# A lower bound from separate bonds, with squares for the couplings between them: one C–H σ bond and one Ge–C σ bond of methylgermane with its C–Ge bond stretched to 3.95 Å

Methylgermane (CH₆Ge, SMILES C[GeH3]), with its C–Ge bond stretched from 1.96 to 3.95 Å. Bond lengths in Å: C–H3 1.09. We keep 4 electrons in 4 atom-centred combinations of RHF/def2-SVP orbitals, and freeze the other 40. They are 1 = sp(C→H3), 2 = s(H3), 3 = sp(C→Ge), 4 = sp(Ge→C). Only the Coulomb integrals (pp|qq) and the larger exchange integrals (pq|pq) are kept, and the mean field of the others is included in h.

H = Σ h_pq E_pq + ½ Σ (pq|rs) (E_pq E_rs − δ_qr E_ps), where E_pq = a†_p↑ a_q↑ + a†_p↓ a_q↓. It is defined by these rounded integrals, in millihartree, with h_pq = h_qp and (pq|rs) = (qp|rs) = (rs|pq). Any others are zero.
h11 = −1684, h22 = −1352, h33 = −1499, h44 = −827, h12 = −395, h13 = −41, h23 = 19, h24 = −13, h34 = −41
(11|11) = 800, (11|22) = 499, (11|33) = 553, (11|44) = 165, (22|22) = 802, (22|33) = 347, (22|44) = 140, (33|33) = 558, (33|44) = 190, (44|44) = 382
(13|13) = 54

Proved bounds are rounded outwards, the gaps between them come from the printed numbers, and a number after “at most” is rounded up. Means, estimates and other approximate numbers below are rounded one at a time, so a list of them can miss its exact total in the last digit, and one that shows as zero may just be small. The bounds and gains that are used to compare choices come from unrounded coefficients, so a proof with rounded ones can differ from them. Choices that are combined are tuned again together, so their gains do not simply add.

The aim is to bound the lowest energy E of 4 electrons from below, while solving nothing larger than two orbitals. Write E12 for E_pq with p = 1 and q = 2, n1 = E11, T12 = E12 + E21, d1 = n1 (n1 − 1)/2 for double occupation, and |X|² = X†X.

An exchange integral K = (pq|pq) contributes −½ K n_p n_q − 2K S_p·S_q + K P_pq to H, where S_p is the spin in orbital p and P_pq = (E_pq² + E_qp²)/2 moves a pair. Between fragments, count its first term as part of the Coulomb repulsion.

## Choosing the fragments

Keep together pairs of orbitals that form bonds in the Hartree–Fock state, and give each fragment the number of electrons that it has there, rounded:
A: orbitals 1 and 2, joined by h12 = −395, with two electrons
B: orbitals 3 and 4, joined by h34 = −41, with two electrons
Solving each bond in the mean field of the rest gives occupations near m = (1.1, 0.9, 1, 1). The potential that these put on each orbital from the other fragments is (691, 487, 890.9, 307.5). Measure each fragment's excess of electrons Q, and each bond's dipole D, from them:
QA = n1 + n2 − 2, QB = n3 + n4 − 2
DA = (n1 − n2)/2 − 0.1, DB = (n3 − n4)/2

Then, with the mean field's double counting as the constant,
H = −1198.4 + HA + HB + W − 41 T13 + 19 T23 − 13 T24 − 108 S1·S3 + 54 P13
HA = −993 n1 − 865 n2 + 800 d1 + 802 d2 + 499 n1 n2 − 395 T12
HB = −608.1 n3 − 519.5 n4 + 558 d3 + 382 d4 + 190 n3 n4 − 41 T34
W = 294.5 QA QB + 284 QA DB + 102 QB DA + 154 DA DB

## A trial state

Each bond's lowest singlet comes from a 3 × 3 matrix. With the electrons created in the order of their orbitals, up before down, the fragments' states are close to
φA = 47|20⟩ + 50|↑↓⟩ − 50|↓↑⟩ + 36|02⟩, with ⟨HA⟩ ≈ −2019.3 and ⟨DA²⟩ ≈ 0.40
φB = 14|20⟩ + 50|↑↓⟩ − 50|↓↑⟩ + 14|02⟩, with ⟨HB⟩ ≈ −959.8 and ⟨DB²⟩ ≈ 0.07
From the unrounded means, their product Φ has an energy of about −4177.6. Mixing in a little of what the couplings do to it, in amounts that are tuned numerically with the whole of H, gives
ψ = (1 − 0.08 DA DB + 0.05 E13 − 0.03 E23 + 0.03 E31) Φ
and summing exactly over its determinants shows that E ≤ −4180.4.

## A first bound

Each T lies between −2 and 2, so the hops between fragments contribute at least −146. Each P_pq − 2 S_p·S_q is at least −1, as its two parts act on different occupations, so the exchange contributes at least −54. W has only cross terms, and since 2xy ≥ −x² − y², it becomes a sum of squares once enough of each Q² and D² is added. What is added is subtracted from that fragment's Hamiltonian. The amounts are tuned numerically. A Q² costs nothing so long as the fragment still prefers its own number of electrons, but a D² costs its mean value, so the tuning keeps those small.

Completing squares exactly, with the last Q eliminated, confirms that
W + 441 QA² + 172 QB² + 87 DA² + 191 DB² ≥ 0.
Subtract from each fragment's Hamiltonian all the terms that were added for it to complete squares, and also μQ, with μ = −139, which changes nothing as the Q add up to zero. Its lowest levels with each number of electrons, rounded down, are then these.

| fragment | 0 | 1 | 2 | 3 | 4 |
| --- | --- | --- | --- | --- | --- |
| A | −2042.9 | −1930.5 | −2055.6 | −1711.7 | −1604.9 |
| B | −966.0 | −983.0 | −986.4 | −982.1 | −965.2 |

Adding the lowest of each gives E ≥ −1198.4 − 146 − 54 − 2055.6 − 986.4 = −4440.4.

The lower bound is at most 260.0 below the upper bound. Evaluating each nonnegative part in ψ shows where that slack lies.

| part | slack |
| --- | --- |
| the bound on the hops | 141.4 |
| the bound on the exchange | 54.1 |
| the quadratic form | 48.8 |
| fragment A, above its lowest level | 2.7 |
| fragment B, above its lowest level | 13.0 |

## What to improve

The couplings lower the energy from Φ to ψ by only about 2.8, as they act at second order, while this bound pays for them at first order. The cure is to use squares whose large part gives zero on Φ.

For the hops, it may help to use each bond's bonding and antibonding orbitals, which are nearly full and nearly empty unless the bond is stretched. Name them after the bond, with a star for antibonding. Before normalizing, simple ones are
A = (1, 1) and A* = (1, −1) on orbitals 1 and 2, with ⟨nA*⟩ ≈ 0.02 in φA
B = (1, 1) and B* = (1, −1) on orbitals 3 and 4, with ⟨nB*⟩ ≈ 0.48 in φB
Between the normalized orbitals, the hops are
−17.5 T(A, B) − 4.5 T(A, B*) − 23.5 T(A*, B) − 36.5 T(A*, B*)

With the best coefficients, better squares would gain this much (computed, not proved).

| better squares for | gain |
| --- | --- |
| the hops as they stand | 79.1 |
| the hops in terms of bonding and antibonding orbitals | 123.5 |
| the exchange | 41.3 |
| the dipoles | 57.8 |

Combined with the exchange and the dipoles, the two ways of treating the hops would gain about 191.6 and 215.3 in all, when tuned together. Treat the hops in terms of bonding and antibonding orbitals, the exchange and the dipoles.

Besides rounding, two things can make a proof fall short: its tuning leaves safety margins, and it doesn't split a coupling between two fragments if either unrounded part would be under a fifth of it.

## Squares for the hops that Pauli's principle blocks

A hop τ T between two nearly full orbitals p and q can hardly act. Summing over spin, |α a_p† − τ a_q†|²/α = τ T_pq + α (2 − n_p) + (τ²/α)(2 − n_q), in which both new terms nearly vanish on Φ. Between two nearly empty orbitals, use |α a_p + τ a_q|²/α in the same way. With α tuned, and rounding up,
−17.5 T(A, B) + 49(2 − nA) + 6.3(2 − nB) ≥ 0
−36.5 T(A*, B*) + 123 nA* + 10.9 nB* ≥ 0

Bond B doesn't fit that premise well: 2 − nB and nB* both have a mean of about 0.48 in Φ, so its terms don't nearly vanish, and its squares, though still valid, can leave more slack.

## Squares for the charge transfer

Let [Q > 0] and [Q < 0] project on too many and too few electrons in the fragment of orbital p. Removing an electron from p either starts from Q > 0 or ends at Q < 0, so, summing over spin,
|α a_p [Q > 0] + τ a_q|²/α + |α′ a_p† [Q < 0] − τ a_q†|²/α′ = τ T_pq + α n_p [Q > 0] + (τ²/α) n_q + α′ (2 − n_p) [Q < 0] + (τ²/α′)(2 − n_q).
The terms with α and α′ act only on ionized fragments, whose levels have room to come down. A hop's coefficient can be split into a part τ for each of its ends, to use the room in both fragments. With tuned values, and rounding up,
−4.5 T(A, B*) + 27 nA [QA > 0] + 0.8 nB* + 18(2 − nA) [QA < 0] + 1.2(2 − nB*) ≥ 0
−8.5 T(A*, B) + 58 nA* [QA > 0] + 1.3 nB + 25(2 − nA*) [QA < 0] + 2.9(2 − nB) ≥ 0
−15 T(A*, B) + 13.3 nB [QB > 0] + 17 nA* + 79(2 − nB) [QB < 0] + 2.9(2 − nA*) ≥ 0

## Squares for the exchange

The spin S_p of one orbital in a bond turns the bond's singlet into its triplet. So does the anti-Hermitian spin current S_pq − S_qp, where S_pq = ½ a_p† σ a_q with σ the Pauli matrices. A combination Y of the two annihilates the singlet if, apart from its sign, the current's coefficient is the covalent amplitude divided by the sum of the ionic ones. Rounding that gives
Y1 = S1 − 0.6(S12 − S21)

For a spin S_r in another fragment, summing over components, |α Y_p + ½ τ S_r|²/α = τ S_p·S_r + α |Y_p|² + (τ²/4α) S_r², and α can grow until an excited level of p's fragment comes down to its ground state. With tuned values, and rounding up,
−108 S1·S3 + 239|Y1|² + 12.3 S3² ≥ 0

Removing a pair from orbital p, with b_p = a_p↓ a_p↑, either starts from Q > 0 in its fragment or ends at Q < −1. With brackets for the projectors on these, and e_p = 1 − n_p + d_p for an empty orbital, the squares |α b_p [Q > 0] + τ b_q|²/α + |α′ b_p† [Q < −1] + τ b_q†|²/α′ give, after rounding up,
54 P13 + 64.2 d1 [QA > 0] + 45.5 d3 + 116 e1 [QA < −1] + 25.2 e3 ≥ 0

## Squares for the dispersion

Give half of each product of two dipoles to each of its bonds. The terms of W with a dipole are then Σ D V, where the fields are
VA = 102 QB + 77 DB
VB = 284 QA + 77 DA
D doesn't vanish on a bond's state φ, but the anti-Hermitian current E_pq − E_qp excites φ in nearly the same way. So R = D + y (E_pq − E_qp) nearly annihilates it, when y minimizes the length of Rφ:
RA = DA − 0.41(E12 − E21), with ⟨|RA|²⟩ ≈ 0.000 in φA
RB = DB − 0.14(E34 − E43), with ⟨|RB|²⟩ ≈ 0.000 in φB
The current drops out of the cross term of the square w |R + V/2w|² = w |R|² + D V + V²/4w, because it commutes with V. That replaces D V by −V²/4w, a polarization energy, and subtracts w |R|² from the bond's Hamiltonian. So w can grow until that brings one of the bond's other levels down to φ. Tuning all the coefficients together gives w = 219 for A and w = 224 for B. What is left of W is its terms with two Q, which we call W′.

## The improved bound

Completing squares exactly, with the last Q eliminated, confirms that
W′ − VA²/876 − VB²/896 + 388 QA² + 60 QB² + 21 DA² + 21 DB² ≥ 0.
Subtract from each fragment's Hamiltonian all the terms that were added for it to complete squares, and also μQ, with μ = −83, which changes nothing as the Q add up to zero. Its lowest levels with each number of electrons, rounded down, are then these.

| fragment | 0 | 1 | 2 | 3 | 4 |
| --- | --- | --- | --- | --- | --- |
| A | −2026.2 | −2034.6 | −2039.7 | −2032.6 | −2020.6 |
| B | −610.0 | −983.6 | −987.9 | −982.6 | −727.3 |

Adding the lowest of each gives E ≥ −1198.4 − 2039.7 − 987.9 = −4226.

The lower bound is at most 45.6 below the upper bound. Evaluating each nonnegative part in ψ shows where that slack lies.

| part | slack |
| --- | --- |
| the squares for T(A, B) | 4.1 |
| the squares for T(A, B*) | 2.2 |
| the squares for T(A*, B) | 7.3 |
| the squares for T(A*, B*) | 7.1 |
| the squares for S1·S3 | 8.7 |
| the squares for P13 | 2.8 |
| the square with RA | 0.4 |
| the square with RB | 2.4 |
| the quadratic form | 7.0 |
| fragment A, above its lowest level | 1.7 |
| fragment B, above its lowest level | 1.9 |

## Result

So −4226.0 ≤ E ≤ −4180.4 is proved for this Hamiltonian. The window is 45.6 millihartree wide. Diagonalizing in floating point gives E ≈ −4182.2, which isn't part of the proof.

# The same method for 6 electrons in 5 orbitals of the molecule CC(=O)C=CO

The molecule C₄H₆O₂ (SMILES CC(=O)C=CO, with its heavy atoms numbered from the left). Bond lengths in Å: C4–C5 1.35; C5–O6 1.31. We keep 6 electrons in 5 atom-centred combinations of RHF/6-31G orbitals, and freeze the other 40. They are 1 = sp(C5→O6), 2 = sp(O6→C5), 3 = p(O6), 4 = p(C4), 5 = p(C5). Only the Coulomb integrals (pp|qq) and the larger exchange integrals (pq|pq) are kept, and the mean field of the others is included in h.

H = Σ h_pq E_pq + ½ Σ (pq|rs) (E_pq E_rs − δ_qr E_ps), where E_pq = a†_p↑ a_q↑ + a†_p↓ a_q↓. It is defined by these rounded integrals, in millihartree, with h_pq = h_qp and (pq|rs) = (qp|rs) = (rs|pq). Any others are zero.
h11 = −2708, h22 = −3543, h33 = −3029, h44 = −1751, h55 = −2332, h12 = −574, h34 = 22, h35 = −146, h45 = −153
(11|11) = 797, (11|22) = 565, (11|33) = 437, (11|44) = 305, (11|55) = 616, (22|22) = 1076, (22|33) = 792, (22|44) = 229, (22|55) = 405, (33|33) = 790, (33|44) = 210, (33|55) = 343, (44|44) = 565, (44|55) = 320, (55|55) = 624
(15|15) = 67, (23|23) = 78

The aim is to bound the lowest energy E of 6 electrons from below, while solving nothing larger than two orbitals.

## Choosing the fragments

Keep together pairs of orbitals that form bonds in the Hartree–Fock state, and give each fragment the number of electrons that it has there, rounded:
A: orbitals 1 and 2, joined by h12 = −574, with two electrons
B: orbital 3, with two electrons
C: orbitals 4 and 5, joined by h45 = −153, with two electrons
Solving each bond in the mean field of the rest gives occupations near m = (0.8, 1.2, 2, 1.2, 0.8). The potential that these put on each orbital from the other fragments is (1706, 2104.8, 1779.6, 938.8, 1638). Measure each fragment's excess of electrons Q, and each bond's dipole D, from them:
QA = n1 + n2 − 2, QB = n3 − 2, QC = n4 + n5 − 2
DA = (n1 − n2)/2 + 0.2, DC = (n4 − n5)/2 − 0.2

Then, with the mean field's double counting as the constant,
H = −4943.36 + HA + HB + HC + W + 22 T34 − 146 T35 − 134 S1·S5 + 67 P15 − 156 S2·S3 + 78 P23
HA = −1002 n1 − 1438.2 n2 + 797 d1 + 1076 d2 + 565 n1 n2 − 574 T12
HB = −1249.4 n3 + 790 d3
HC = −812.2 n4 − 694 n5 + 565 d4 + 624 d5 + 320 n4 n5 − 153 T45
W = 595 QA QB + 380.375 QA QC − 226.75 QA DC + 276.5 QB QC − 316 QB DA − 133 QB DC + 126.75 QC DA − 101.5 DA DC

## A trial state

Each bond's lowest singlet comes from a 3 × 3 matrix. With the electrons created in the order of their orbitals, up before down, the fragments' states are close to
φA = 32|20⟩ + 47|↑↓⟩ − 47|↓↑⟩ + 50|02⟩, with ⟨HA⟩ ≈ −2879.7 and ⟨DA²⟩ ≈ 0.41
φB = |2⟩, with ⟨HB⟩ ≈ −1708.8
φC = 45|20⟩ + 50|↑↓⟩ − 50|↓↑⟩ + 24|02⟩, with ⟨HC⟩ ≈ −1398.2 and ⟨DC²⟩ ≈ 0.31
From the unrounded means, their product Φ has an energy of about −10930.0. Mixing in a little of what the couplings do to it, in amounts that are tuned numerically with the whole of H, gives
ψ = (1 + 0.05 DA DC − 0.11 E43 + 0.27 E53) Φ
and summing exactly over its determinants shows that E ≤ −11000.3.

## A first bound

Each T lies between −2 and 2, so the hops between fragments contribute at least −336. Each P_pq − 2 S_p·S_q is at least −1, as its two parts act on different occupations, so the exchange contributes at least −145.

Completing squares exactly, with the last Q eliminated, confirms that
W + 315 QA² + 399 QB² + 244 QC² + 214 DA² + 117 DC² ≥ 0.
Subtract from each fragment's Hamiltonian all the terms that were added for it to complete squares, and also μQ, with μ = −50, which changes nothing as the Q add up to zero. Its lowest levels with each number of electrons, rounded down, are then these.

| fragment | 0 | 1 | 2 | 3 | 4 |
| --- | --- | --- | --- | --- | --- |
| A | −1368.6 | −2247.4 | −2972.6 | −2496.0 | −1916.0 |
| B | −1696.0 | −1698.4 | −1708.8 | none | none |
| C | −1080.7 | −1238.2 | −1437.8 | −1419.1 | −1424.1 |

Adding the lowest of each gives E ≥ −4943.36 − 336 − 145 − 2972.6 − 1708.8 − 1437.8 = −11543.56.

The lower bound is at most 543.3 below the upper bound.

| part | slack |
| --- | --- |
| the bound on the hops | 216.3 |
| the bound on the exchange | 145.0 |
| the quadratic form | 167.9 |
| fragment A, above its lowest level | 5.7 |
| fragment B, above its lowest level | 1.4 |
| fragment C, above its lowest level | 6.9 |
| rounding of the total and of the rows above | 0.1 |

## What to improve

The couplings lower the energy from Φ to ψ by only about 70.3, as they act at second order, while this bound pays for them at first order.

For the hops, it may help to use each bond's bonding and antibonding orbitals, which are nearly full and nearly empty unless the bond is stretched. Before normalizing, simple ones are
A = (3, 4) and A* = (4, −3) on orbitals 1 and 2, with ⟨nA*⟩ ≈ 0.02 in φA
C = (4, 3) and C* = (3, −4) on orbitals 4 and 5, with ⟨nC*⟩ ≈ 0.08 in φC
Between the normalized orbitals, the hops are
−70 T(3, C) + 130 T(3, C*)

With the best coefficients, better squares would gain this much (computed, not proved).

| better squares for | gain |
| --- | --- |
| the hops as they stand | 134.2 |
| the hops in terms of bonding and antibonding orbitals | 123.9 |
| the exchange | 122.0 |
| the dipoles | 125.6 |

Combined with the exchange and the dipoles, the two ways of treating the hops would gain about 471.2 and 456.9 in all, when tuned together. Treat the hops as they stand, the exchange and the dipoles.

## Squares for the charge transfer

With tuned values, and rounding up,
22 T34 + 23.6(2 − n3) [QB < 0] + 20.6(2 − n4) ≥ 0
−146 T35 + 261(2 − n3) [QB < 0] + 81.7(2 − n5) ≥ 0

## Squares for the exchange

The spin S_p of one orbital in a bond turns the bond's singlet into its triplet. So does the anti-Hermitian spin current S_pq − S_qp, where S_pq = ½ a_p† σ a_q with σ the Pauli matrices. A combination Y of the two annihilates the singlet if, apart from its sign, the current's coefficient is the covalent amplitude divided by the sum of the ionic ones. Rounding that gives
Y1 = S1 − 0.57(S12 − S21)
Y2 = S2 + 0.57(S12 − S21)

The spin of a filled or empty orbital gives zero on Φ as it is, so there Y_p = S_p. With tuned values, and rounding up,
−134 S1·S5 + 469|Y1|² + 9.6 S5² ≥ 0
−156 S2·S3 + 198|Y2|² + 30.8 S3² ≥ 0

Removing a pair from orbital p, with b_p = a_p↓ a_p↑, either starts from Q > 0 in its fragment or ends at Q < −1. With brackets for the projectors on these, and e_p = 1 − n_p + d_p for an empty orbital, the squares |α b_p [Q > 0] + τ b_q|²/α + |α′ b_p† [Q < −1] + τ b_q†|²/α′ give
67 P15 + 96.8 d1 [QA > 0] + 46.4 d5 + 1627 e1 [QA < −1] + 2.8 e5 ≥ 0
78 P23 + 261 e3 [QB < −1] + 23.4 e2 ≥ 0

## Squares for the dispersion

The terms of W with a dipole are then Σ D V, where the fields are
VA = −316 QB + 126.75 QC − 50.75 DC
VC = −226.75 QA − 133 QB − 50.75 DA
D doesn't vanish on a bond's state φ, but the anti-Hermitian current E_pq − E_qp excites φ in nearly the same way. So R = D + y (E_pq − E_qp) nearly annihilates it, when y minimizes the length of Rφ:
RA = DA − 0.42(E12 − E21), with ⟨|RA|²⟩ ≈ 0.001 in φA
RC = DC − 0.33(E45 − E54), with ⟨|RC|²⟩ ≈ 0.006 in φC
Tuning all the coefficients together gives w = 667 for A and w = 230 for C.

## The improved bound

Completing squares exactly, with the last Q eliminated, confirms that
W′ − VA²/2668 − VC²/920 + 367 QA² + 284 QB² + 103 QC² + 9 DA² + 11 DC² ≥ 0.
Subtract from each fragment's Hamiltonian all the terms that were added for it to complete squares, and also μQ, with μ = 136, which changes nothing as the Q add up to zero. Its lowest levels with each number of electrons, rounded down, are then these.

| fragment | 0 | 1 | 2 | 3 | 4 |
| --- | --- | --- | --- | --- | --- |
| A | −2873.5 | −2220.9 | −2889.0 | −2881.0 | −2611.3 |
| B | −1694.2 | −1705.1 | −1708.8 | none | none |
| C | −357.1 | −1060.1 | −1533.0 | −1529.4 | −1283.5 |

Adding the lowest of each gives E ≥ −4943.36 − 2889 − 1708.8 − 1533 = −11074.16.

The lower bound is at most 73.9 below the upper bound.

| part | slack |
| --- | --- |
| the squares for T34 | 6.0 |
| the squares for T35 | 17.6 |
| the squares for S1·S5 | 4.6 |
| the squares for P15 | 6.5 |
| the squares for S2·S3 | 3.0 |
| the squares for P23 | 3.0 |
| the square with RA | 11.5 |
| the square with RC | 3.3 |
| the quadratic form | 7.6 |
| fragment A, above its lowest level | 2.0 |
| fragment B, above its lowest level | 0.5 |
| fragment C, above its lowest level | 8.1 |
| rounding of the total and of the rows above | 0.2 |

## Result

So, rounding outwards, −11074.2 ≤ E ≤ −11000.3 is proved for this Hamiltonian. The window is 73.9 millihartree wide. Diagonalizing in floating point gives E ≈ −11014.8, which isn't part of the proof.

# The same method for 10 electrons in 7 orbitals of the molecule NC1=NC1O

The molecule C₂H₄N₂O (SMILES NC1=NC1O, with its heavy atoms numbered from the left). Bond lengths in Å: C2–N3 1.27; C2–C4 1.44. We keep 10 electrons in 7 atom-centred combinations of RHF/6-31G orbitals, and freeze the other 28. They are 1 = sp(C2→C4), 2 = sp(C4→C2), 3 = sp(N3), 4 = p(O), 5 = p(N1), 6 = p(C2), 7 = p(N3). Only the Coulomb integrals (pp|qq) and the larger exchange integrals (pq|pq) are kept, and the mean field of the others is included in h. Off-diagonal elements of h that are smaller than 20 millihartree are dropped.

H = Σ h_pq E_pq + ½ Σ (pq|rs) (E_pq E_rs − δ_qr E_ps), where E_pq = a†_p↑ a_q↑ + a†_p↓ a_q↓. It is defined by these rounded integrals, in units of 5 millihartree, with h_pq = h_qp and (pq|rs) = (qp|rs) = (rs|pq). Any others are zero.
h11 = −721, h22 = −665, h33 = −744, h44 = −593, h55 = −561, h66 = −689, h77 = −722, h12 = −87, h13 = 11, h23 = 5, h24 = −10, h56 = −30, h57 = 7, h67 = −35
(11|11) = 162, (11|22) = 97, (11|33) = 59, (11|44) = 48, (11|55) = 65, (11|66) = 125, (11|77) = 68, (22|22) = 157, (22|33) = 56, (22|44) = 66, (22|55) = 43, (22|66) = 75, (22|77) = 65, (33|33) = 152, (33|44) = 39, (33|55) = 37, (33|66) = 61, (33|77) = 127, (44|44) = 152, (44|55) = 30, (44|66) = 43, (44|77) = 43, (55|55) = 139, (55|66) = 68, (55|77) = 40, (66|66) = 130, (66|77) = 70, (77|77) = 137
(16|16) = 13, (37|37) = 19

The aim is to bound the lowest energy E of 10 electrons from below, while solving nothing larger than two orbitals.

## Choosing the fragments

Keep together pairs of orbitals that form bonds in the Hartree–Fock state, and give each fragment the number of electrons that it has there, rounded:
A: orbitals 1 and 2, joined by h12 = −87, with two electrons
B: orbital 3, with two electrons
C: orbital 4, with two electrons
F: orbital 5, with two electrons
G: orbitals 6 and 7, joined by h67 = −35, with two electrons
Solving each bond in the mean field of the rest gives occupations near m = (1, 1, 2, 2, 2, 0.8, 1.2). The potential that these put on each orbital from the other fragments is (520.4, 468, 456.8, 338, 344.4, 537.5, 534). Measure each fragment's excess of electrons Q, and each bond's dipole D, from them:
QA = n1 + n2 − 2, QB = n3 − 2, QC = n4 − 2, QF = n5 − 2, QG = n6 + n7 − 2
DA = (n1 − n2)/2, DG = (n6 − n7)/2 + 0.2

Then, with the mean field's double counting as the constant,
H = −2168.8 + HA + HB + HC + HF + HG + W + 11 T13 + 5 T23 − 10 T24 − 30 T56 + 7 T57 − 26 S1·S6 + 13 P16 − 38 S3·S7 + 19 P37
HA = −200.6 n1 − 197 n2 + 162 d1 + 157 d2 + 97 n1 n2 − 87 T12
HB = −287.2 n3 + 152 d3
HC = −255 n4 + 152 d4
HF = −216.6 n5 + 139 d5
HG = −151.5 n6 − 188 n7 + 130 d6 + 137 d7 + 70 n6 n7 − 35 T67
W = 57.5 QA QB + 57 QA QC + 54 QA QF + 81.625 QA QG + 30.25 QA DG + 39 QB QC + 37 QB QF + 89.25 QB QG + 3 QB DA − 56.5 QB DG + 30 QC QF + 43 QC QG − 18 QC DA + 54 QF QG + 22 QF DA + 28 QF DG + 23.25 QG DA + 40.5 DA DG

## A trial state

Each bond's lowest singlet comes from a 3 × 3 matrix. With the electrons created in the order of their orbitals, up before down, the fragments' states are close to
φA = 42|20⟩ + 50|↑↓⟩ − 50|↓↑⟩ + 42|02⟩, with ⟨HA⟩ ≈ −446.13 and ⟨DA²⟩ ≈ 0.41
φB = |2⟩, with ⟨HB⟩ ≈ −422.40
φC = |2⟩, with ⟨HC⟩ ≈ −358.00
φF = |2⟩, with ⟨HF⟩ ≈ −294.20
φG = 24|20⟩ + 50|↑↓⟩ − 50|↓↑⟩ + 45|02⟩, with ⟨HG⟩ ≈ −317.61 and ⟨DG²⟩ ≈ 0.31
From the unrounded means, their product Φ has an energy of about −4007.14. Mixing in a little of what the couplings do to it, in amounts that are tuned numerically with the whole of H, gives
ψ = (1 − 0.11 DA DG − 0.03 E13 − 0.01 E14 + 0.04 E24 + 0.32 E65 − 0.11 E75) Φ
and summing exactly over its determinants shows that E ≤ −4026.21.

## A first bound

Each T lies between −2 and 2, so the hops between fragments contribute at least −126. Each P_pq − 2 S_p·S_q is at least −1, as its two parts act on different occupations, so the exchange contributes at least −32.

Completing squares exactly, with the last Q eliminated, confirms that
W + 99.9 QA² + 96.1 QB² + 80 QC² + 59.4 QF² + 57.2 QG² + 22.8 DA² + 36.2 DG² ≥ 0.
Subtract from each fragment's Hamiltonian all the terms that were added for it to complete squares, and also μQ, with μ = −17, which changes nothing as the Q add up to zero. Its lowest levels with each number of electrons, rounded down, are then these.

| fragment | 0 | 1 | 2 | 3 | 4 |
| --- | --- | --- | --- | --- | --- |
| A | −433.60 | −408.42 | −455.89 | −418.51 | −453.80 |
| B | −418.40 | −400.30 | −422.40 | none | none |
| C | −354.00 | −352.00 | −358.00 | none | none |
| F | −271.60 | −293.00 | −294.20 | none | none |
| G | −264.25 | −291.14 | −330.25 | −322.25 | −328.25 |

Adding the lowest of each gives E ≥ −2168.8 − 126 − 32 − 455.89 − 422.4 − 358 − 294.2 − 330.25 = −4187.54.

The lower bound is at most 161.33 below the upper bound.

| part | slack |
| --- | --- |
| the bound on the hops | 96.41 |
| the bound on the exchange | 32.00 |
| the quadratic form | 29.22 |
| fragment A, above its lowest level | 0.68 |
| fragment B, above its lowest level | 0.02 |
| fragment C, above its lowest level | 0.01 |
| fragment F, above its lowest level | 0.20 |
| fragment G, above its lowest level | 2.79 |

## What to improve

The couplings lower the energy from Φ to ψ by only about 19.07, as they act at second order, while this bound pays for them at first order.

For the hops, it may help to use each bond's bonding and antibonding orbitals, which are nearly full and nearly empty unless the bond is stretched. Before normalizing, simple ones are
A = (1, 1) and A* = (1, −1) on orbitals 1 and 2, with ⟨nA*⟩ ≈ 0.02 in φA
G = (3, 4) and G* = (4, −3) on orbitals 6 and 7, with ⟨nG*⟩ ≈ 0.08 in φG
Between the normalized orbitals, the hops are
(16/√2) T(A, 3) + (6/√2) T(A*, 3) − (10/√2) T(A, 4) + (10/√2) T(A*, 4) − 12.4 T(5, G) − 28.2 T(5, G*)

With the best coefficients, better squares would gain this much (computed, not proved).

| better squares for | gain |
| --- | --- |
| the hops as they stand | 95.80 |
| the hops in terms of bonding and antibonding orbitals | 96.51 |
| the exchange | 27.76 |
| the dipoles | 20.49 |

Combined with the exchange and the dipoles, the two ways of treating the hops would gain about 145.37 and 145.60 in all, when tuned together. Treat the hops in terms of bonding and antibonding orbitals, the exchange and the dipoles.

## Squares for the hops that Pauli's principle blocks

With α tuned, and rounding up,
(16/√2) T(A, 3) + 10.95(2 − nA) + 11.7(2 − n3) ≥ 0
−(10/√2) T(A, 4) + 5.57(2 − nA) + 8.99(2 − n4) ≥ 0
−12.4 T(5, G) + 8.14(2 − n5) + 18.9(2 − nG) ≥ 0

## Squares for the charge transfer

With tuned values, and rounding up,
(6/√2) T(A*, 3) + 27(2 − n3) [QB < 0] + 0.67(2 − nA*) ≥ 0
(10/√2) T(A*, 4) + 56(2 − n4) [QC < 0] + 0.9(2 − nA*) ≥ 0
−28.2 T(5, G*) + 59.8(2 − n5) [QF < 0] + 13.3(2 − nG*) ≥ 0

## Squares for the exchange

The spin S_p of one orbital in a bond turns the bond's singlet into its triplet. So does the anti-Hermitian spin current S_pq − S_qp, where S_pq = ½ a_p† σ a_q with σ the Pauli matrices. A combination Y of the two annihilates the singlet if, apart from its sign, the current's coefficient is the covalent amplitude divided by the sum of the ionic ones. Rounding that gives
Y1 = S1 − 0.6(S12 − S21)
Y7 = S7 + 0.72(S67 − S76)

With tuned values, and rounding up,
−26 S1·S6 + 80|Y1|² + 2.12 S6² ≥ 0
−38 S3·S7 + 7.92|Y7|² + 45.6 S3² ≥ 0

Removing a pair from orbital p, with b_p = a_p↓ a_p↑, either starts from Q > 0 in its fragment or ends at Q < −1. With brackets for the projectors on these, and e_p = 1 − n_p + d_p for an empty orbital, the squares |α b_p [Q > 0] + τ b_q|²/α + |α′ b_p† [Q < −1] + τ b_q†|²/α′ give
13 P16 + 62 d1 [QA > 0] + 2.73 d6 + 188 e1 [QA < −1] + 0.9 e6 ≥ 0
19 P37 + 77.5 e3 [QB < −1] + 4.66 e7 ≥ 0

## Squares for the dispersion

The terms of W with a dipole are then Σ D V, where the fields are
VA = 3 QB − 18 QC + 22 QF + 23.25 QG + 20.25 DG
VG = 30.25 QA − 56.5 QB + 28 QF + 20.25 DA
D doesn't vanish on a bond's state φ, but the anti-Hermitian current E_pq − E_qp excites φ in nearly the same way. So R = D + y (E_pq − E_qp) nearly annihilates it, when y minimizes the length of Rφ:
RA = DA − 0.42(E12 − E21), with ⟨|RA|²⟩ ≈ 0.000 in φA
RG = DG − 0.33(E67 − E76), with ⟨|RG|²⟩ ≈ 0.006 in φG
Tuning all the coefficients together gives w = 98.8 for A and w = 63.5 for G.

## The improved bound

Completing squares exactly, with the last Q eliminated, confirms that
W′ − VA²/395.2 − VG²/254 + 60.9 QA² + 70.7 QB² + 46.6 QC² + 18.8 QF² + 43.4 QG² + 5 DA² + 1.9 DG² ≥ 0.
Subtract from each fragment's Hamiltonian all the terms that were added for it to complete squares, and also μQ, with μ = 10, which changes nothing as the Q add up to zero. Its lowest levels with each number of electrons, rounded down, are then these.

| fragment | 0 | 1 | 2 | 3 | 4 |
| --- | --- | --- | --- | --- | --- |
| A | −447.78 | −403.68 | −451.60 | −450.88 | −413.80 |
| B | −417.70 | −420.80 | −422.40 | none | none |
| C | −296.38 | −356.59 | −358.00 | none | none |
| F | −191.08 | −293.34 | −294.20 | none | none |
| G | −226.18 | −295.45 | −347.67 | −346.91 | −330.95 |

Adding the lowest of each gives E ≥ −2168.8 − 451.6 − 422.4 − 358 − 294.2 − 347.67 = −4042.67.

The lower bound is at most 16.46 below the upper bound.

| part | slack |
| --- | --- |
| the squares for T(A, 3) | 0.18 |
| the squares for T(A*, 3) | 1.05 |
| the squares for T(A, 4) | 0.11 |
| the squares for T(A*, 4) | 1.07 |
| the squares for T(5, G) | 2.89 |
| the squares for T(5, G*) | 4.53 |
| the squares for S1·S6 | 1.06 |
| the squares for P16 | 0.67 |
| the squares for S3·S7 | 0.29 |
| the squares for P37 | 0.30 |
| the square with RA | 0.07 |
| the square with RG | 0.98 |
| the quadratic form | 2.62 |
| fragment A, above its lowest level | 0.06 |
| fragment B, above its lowest level | 0.00 |
| fragment C, above its lowest level | 0.00 |
| fragment F, above its lowest level | 0.14 |
| fragment G, above its lowest level | 0.44 |

## Result

So −4042.67 ≤ E ≤ −4026.21 is proved for this Hamiltonian. The window is 16.46 wide (about 82 millihartree). Diagonalizing in floating point gives E ≈ −4028.16, which isn't part of the proof.